Symmetry sectors of spinless fermions on a triangle with a tail

The bonds ⟨ij⟩ are 1–2, 1–3, 2–3, 3–4. N fermions have H = Σ [V nᵢnⱼ − t(cᵢ†cⱼ + cⱼ†cᵢ)]. Enclose the lowest eigenvalue E₀, and find its symmetry, for
  (a) N = 2; t = 1; V = 3
  (b) N = 2; t = 2; V = 1
  (c) N = 2; t = 1 on 1–2 and −1 elsewhere; V = 1 on 3–4 and −4 elsewhere
  (d) N = 2; t = −1 on 1–2 and 1 elsewhere; V = −4 on 1–2, 3 on 3–4 and −1 elsewhere

Bounds are rounded outwards (lower ones down, upper ones up), and the distance from E₀ to the levels of any other sector is rounded down.

(a) Label each site by its occupation, and order the creation operators by site. A symmetry relabels them, and reordering gives a sign. Split the 6 states by their sign under the site swap (1 2). In a sector, the amplitudes of a few configurations fix the rest, and each row below gives Hψ at one of them.

Sector (+), on 1010, 1001, 0011: [[2, −1, 0], [−1, −1, −1], [0, −2, 3]]. Its characteristic polynomial is x³ − 4x² − 2x + 13. At x = −1.7 − u, it is −(u³ + 9.1u² + 20.27u + 0.073), which has no zero for u ≥ 0, and at x = −1.69 it has the other sign, about 0.13. So the lowest root lies between −1.7 and −1.69.

Sector (−), on 1100, 1010, 1001: [[3, −2, 0], [−1, 4, −1], [0, −1, 1]]. Each diagonal entry, less the sizes of the rest of its row, gives the start of a Gershgorin disc: 1, 2, 0. So no level is below 0.

So −1.7 ≤ E₀ ≤ −1.69, in sector (+). Every level of the other sector is at least 1.69 higher.

(b) Split the 6 states by their sign under the site swap (1 2).

Sector (+), on 1010, 1001, 0011: [[−1, −2, 0], [−2, −2, −2], [0, −4, 1]]. Its polynomial is x³ + 2x² − 13x − 6 = (x − 3)(x² + 5x + 2). The lowest root is −5/2 − √17/2 ≈ −4.5616.

Sector (−), on 1100, 1010, 1001: [[1, −4, 0], [−2, 3, −2], [0, −2, 2]]. Gershgorin's discs start at −3, −1, 0. So no level is below −3.

So E₀ = −5/2 − √17/2 ≈ −4.5616, in sector (+). Every level of the other sector is at least 1.56 higher.

(c) Split the 6 states by their sign under the site swap (1 2).

Sector (+), on 1010, 1001, 0011: [[−5, 1, 0], [1, −1, 1], [0, 2, 1]]. Its polynomial is x³ + 5x² − 4x − 14. At x = −5.26 − u, it is −(u³ + 10.78u² + 26.4028u + 0.153…), and at x = −5.25 it is about 0.11. So the lowest root lies between −5.26 and −5.25.

Sector (−), on 1100, 1010, 1001: [[−4, 2, 0], [1, −3, 1], [0, 1, 1]]. Its polynomial is x³ + 6x² + 2x − 14. At x = −5.06 − u, it is −(u³ + 9.18u² + 18.0908u + 0.0526…), and at x = −5.05 it is about 0.13. So the lowest root lies between −5.06 and −5.05.

So −5.26 ≤ E₀ ≤ −5.25, in sector (+). Every level of the other sector is at least 0.19 higher.

(d) Split the 6 states by their sign under the site swap (1 2).

Sector (+), on 1010, 1001, 0011: [[0, −1, 0], [−1, 1, −1], [0, −2, 3]]. Gershgorin's discs start at −1, −1, 1. So no level is below −1.

Sector (−), on 1100, 1010, 1001: [[−4, −2, 0], [−1, −2, −1], [0, −1, −1]]. Its polynomial is x³ + 7x² + 11x + 2 = (x + 2)(x² + 5x + 1). The lowest root is −5/2 − √21/2 ≈ −4.7913.

So E₀ = −5/2 − √21/2 ≈ −4.7913, in sector (−). Every level of the other sector is at least 3.79 higher. A bound from the fully symmetric sector alone would have been false.